A band-filling lower bound for the attractive Hubbard model on the pyrochlore lattice at n = 7/4

Spin-½ electrons move on an infinite three-dimensional lattice with sites A, B, C and D in each cell. Each cell's bonds, with the far end's cell offset in brackets, are A–B, A–C, A–D, B–C, B–D, C–D, B–A(1,0,0), C–A(0,1,0), D–A(0,0,1), B–D(1,0,−1), B–C(1,−1,0), C–D(0,1,−1). Each site has six bonds.

  H = −Σ_bonds t T_ij + Σ_sites U d_i,

with T_ij = Σ_σ (c†_iσ c_jσ + h.c.), n_i = n_i↑ + n_i↓ and d_i = n_i↑ n_i↓. Here t = 1 and U = −1. There are n = 7/4 electrons per site, or 7 per cell, and e is the ground-state energy per site. How well does Pauli's principle for the Hubbard operators bound e?

Bounds are rounded outwards (lower ones down, upper ones up). Gaps and percentages come from the printed numbers.

All sites are equivalent, so a ground state averaged over lattice symmetries and spin rotations has ⟨n_iσ⟩ = 7/8. Split c_σ into ξ_σ = c_σ(1 − n_−σ) and η_σ = c_σ n_−σ. Their mean anticommutators are 1/8 and 7/8, with no cross term. On a site Σ_σ η†η = 2d and ξ†η = 0, so for any μ and λ, H − μN is a quadratic form in (ξ, η). Each level ε of the hopping matrix gives it the block [[ε − μ, ε − λ], [ε − λ, ε − μ − 0.5]]. Since 0 ≤ A†A ≤ {A, A†} for any sum A of these operators, the matching block of occupations lies between 0 and diag(1/8, 7/8). Its least energy f is the sum of the negative eigenvalues of that diagonal matrix times the form's block. They solve E² − τE + D = 0, with τ the product's trace and D its determinant. With both spins,
  e ≥ 1.75μ + 2 avg f(ε),
where avg is the mean over the levels.

At wave vector k the levels solve ε⁴ − (12 + 2 cos k₁ + 2 cos k₂ + 2 cos k₃ + 2 cos(k₁ − k₃) + 2 cos(k₁ − k₂) + 2 cos(k₂ − k₃))ε² + (16 + 8 cos k₁ + 8 cos k₂ + 8 cos k₃ + 8 cos(k₁ − k₃) + 8 cos(k₁ − k₂) + 8 cos(k₂ − k₃))ε − 8 cos k₁ − 8 cos k₂ − 8 cos k₃ − 8 cos(k₁ − k₃) − 8 cos(k₁ − k₂) − 8 cos(k₂ − k₃) = 0. Let w sum the products of t over the walks of j steps from A to each site. By j:
    1: 1 on B(−1,0,0), C(0,−1,0), D(0,0,−1), B, C, D. Σw² = 6.
    2: 6 on A; 2 on 6 sites; 1 on 18 sites. Σw² = 78.
    3: 13 on 6 sites; 12 on A; 4 on 18 sites; 2 on 6 sites; 1 on 42 sites. Σw² = 1512.
    4: 78 on A; 50 on 6 sites; 25 on 12 sites; 24 on 6 sites; 12 on 6 sites; 8 on 12 sites; 7 on 24 sites; 6 on 6 sites; 2 on 24 sites; 1 on 54 sites. Σw² = 35214.
    5: 300 on A; 252 on 6 sites; 126 on 12 sites; 120 on 6 sites; 80 on 6 sites; 56 on 12 sites; 48 on 24 sites; 41 on 6 sites; 20 on 6 sites; 18 on 12 sites; 16 on 6 sites; 10 on 24 sites; 9 on 24 sites; 8 on 6 sites; 4 on 18 sites; 2 on 66 sites; 1 on 42 sites. Σw² = 902496.
    6: 1512 on A; 1176 on 6 sites; 682 on 12 sites; 641 on 6 sites; 460 on 6 sites; 348 on 12 sites; 291 on 24 sites; 242 on 6 sites; 156 on 6 sites; 140 on 12 sites; 120 on 6 sites; 83 on 12 sites; 80 on 12 sites; 72 on 24 sites; 62 on 6 sites; 44 on 18 sites; 25 on 24 sites; 24 on 12 sites; 22 on 6 sites; 21 on 24 sites; 14 on 12 sites; 12 on 24 sites; 10 on 6 sites; 6 on 26 sites; 3 on 48 sites; 2 on 54 sites; 1 on 54 sites. Σw² = 24590208.
The moment M_j = avg ε^j is (−1)^j w at the start, and M_2j = Σw². These and longer walks give M_1 = 0, M_2 = 6, M_3 = −12, M_4 = 78, M_5 = −300, M_6 = 1512, M_7 = −7056 and M_8 = 35214.

A site's |t| add up to 6, so x = ε/6 lies in [−1, 1], and any polynomial p(x) ≤ f there gives a bound. It suffices that p ≤ 0, p ≤ τ and p² − τp + D ≥ 0, which exact root isolation confirms. The mean of x^j is M_j/6^j.
  μ = 5.4, λ = 5.6: τ = ε − 5.8375, D = −(7/640)ε + 7/128, p = −0.157x² + 5.948x − 5.843, and 9.45 + 2(−5.843 − 0.157 × 1/6) gives e ≥ −2.2884.
  μ = 1.9, λ = 2.1: τ = ε − 2.3375, D = −(7/640)ε + 21/1280, p = −4.782x⁴ − 4.7x³ − 0.048x² + 6.544x − 2.402, and 3.325 + 2(−2.402 − 0.048 × 1/6 − 4.7 × (−1/18) − 4.782 × 13/216) gives e ≥ −1.5484.
  μ = 1.8, λ = 2: τ = ε − 2.2375, D = −(7/640)ε + 49/3200, p = −13.907x⁶ − 24.147x⁵ − 9.919x⁴ + 2.366x³ + 1.62x² + 5.957x − 2.303, and 3.15 + 2(−2.303 + 1.62 × 1/6 + 2.366 × (−1/18) − 9.919 × 13/216 − 24.147 × (−25/648) − 13.907 × 7/216) gives e ≥ −1.4111.
For the last, with each entry rounded from its exact value:
ε | τ | D | roots | f | p
−6 | −8.238 | 0.081 | −8.228, −0.010 | −8.238 | −8.685
−4.5 | −6.738 | 0.065 | −6.728, −0.010 | −6.738 | −6.741
−3 | −5.2375 | 0.0481 | −5.2283, −0.0092 | −5.2375 | −5.2549
−1.5 | −3.738 | 0.032 | −3.729, −0.009 | −3.738 | −3.747
0 | −2.238 | 0.015 | −2.231, −0.007 | −2.238 | −2.303
1.5 | −0.738 | −0.001 | −0.739, 0.001 | −0.739 | −0.741
3 | 0.763 | −0.018 | −0.022, 0.785 | −0.022 | −0.216
4.5 | 2.263 | −0.034 | −0.015, 2.277 | −0.015 | −7.270
6 | 3.763 | −0.050 | −0.013, 3.776 | −0.013 | −40.333

Upper bounds come from trial states. Uncorrelated sites, filled at random so as to minimize just the on-site terms, have energy −0.875. A BCS state (on-site pair amplitudes up to 0.24) gives e ≤ −1.3164. Separate rods holding 17/24 of the bonds, in matrix-product states of bond dimension 50, give e ≤ −1.2924. A gap is the distance from a lower bound to −1.3164, relative to the energy −0.875 + 1.3164 = 0.4414 gained over the uncorrelated sites.

Higher degrees use longer walks:
highest degree allowed | μ | λ | lower bound | gap | seconds
2 | 5.4 | 5.6 | −2.2884 | 220% | 0.3
4 | 1.9 | 2.1 | −1.5484 | 53% | 0.3
6 | 1.8 | 2 | −1.4111 | 21% | 0.2
8 | 1.77 | 1.94 | −1.3632 | 11% | 0.3
12 | 1.67 | 1.91 | −1.3439 | 6.2% | 0.4
16 | 1.67 | 1.91 | −1.3403 | 5.4% | 0.6
24 | 1.66 | 1.91 | −1.3399 | 5.3% | 1

Bounding the two parts of H separately gives −0.5125 for the free band (at degree 24) and −0.875 for the on-site term, or −1.3875 together, a gap of 16%. The table's last row closes 67% of that. With λ = μ, so that no multiple of ξ†η = 0 is added to H − μ Σ c†c, degree 24 gives −1.3637 in place of −1.3399.

Anderson's bound instead spreads one cell of H − μN over equivalent terms of an operator h on the sites A001 B001 C001 D001 D010 A011, numbered from 1, and takes its lowest level over all particle numbers. Sites are named by position, so B100 is site B of cell (1,0,0). The best weights, at μ = 1.359, round to
  h = −5.375(T_12 + T_14 + T_24)/3 − 6.306(T_13 + T_23 + T_34)/3 − 0.287(T_35 + T_36)/2 − 0.032 T_56 − 4 d_3 − 5.375(n_1 + n_2 + n_4)/3 + 0.003 n_3 − 0.064(n_5 + n_6)/2.
With 0, 1, 2, … electrons the lowest levels are about 0.00, −7.21, −14.66, −14.75, −14.873, −14.873, −14.873, −14.873, −14.873, −14.873, −14.873, −14.872, −14.872. The proved minimum gives e ≥ [−14.8733 + 1.359 × 7]/4 ≥ −1.3401. A separate certificate, not shown, has less rounded coefficients, and its own minimum over all particle numbers gives −1.3399.
Below, n varies, and new upper bounds are from mean-field states.
n | separate parts | degree 24 | cluster | upper bound
1 | −2.5004 | −2.2908 | −2.3583 | −2.2482
5/4 | −2.1363 | −2.0022 | −2.0195 | −1.9416
3/2 | −1.7640 | −1.6750 | −1.6797 | −1.6305
7/4 | −1.3875 | −1.3399 | −1.3399 | −1.3164
The cluster never beats the degree-24 bound here.

Result: −1.3399 ≤ e ≤ −1.3164, a gap of 5.3%. The lower bound comes from the separate certificate for the cluster.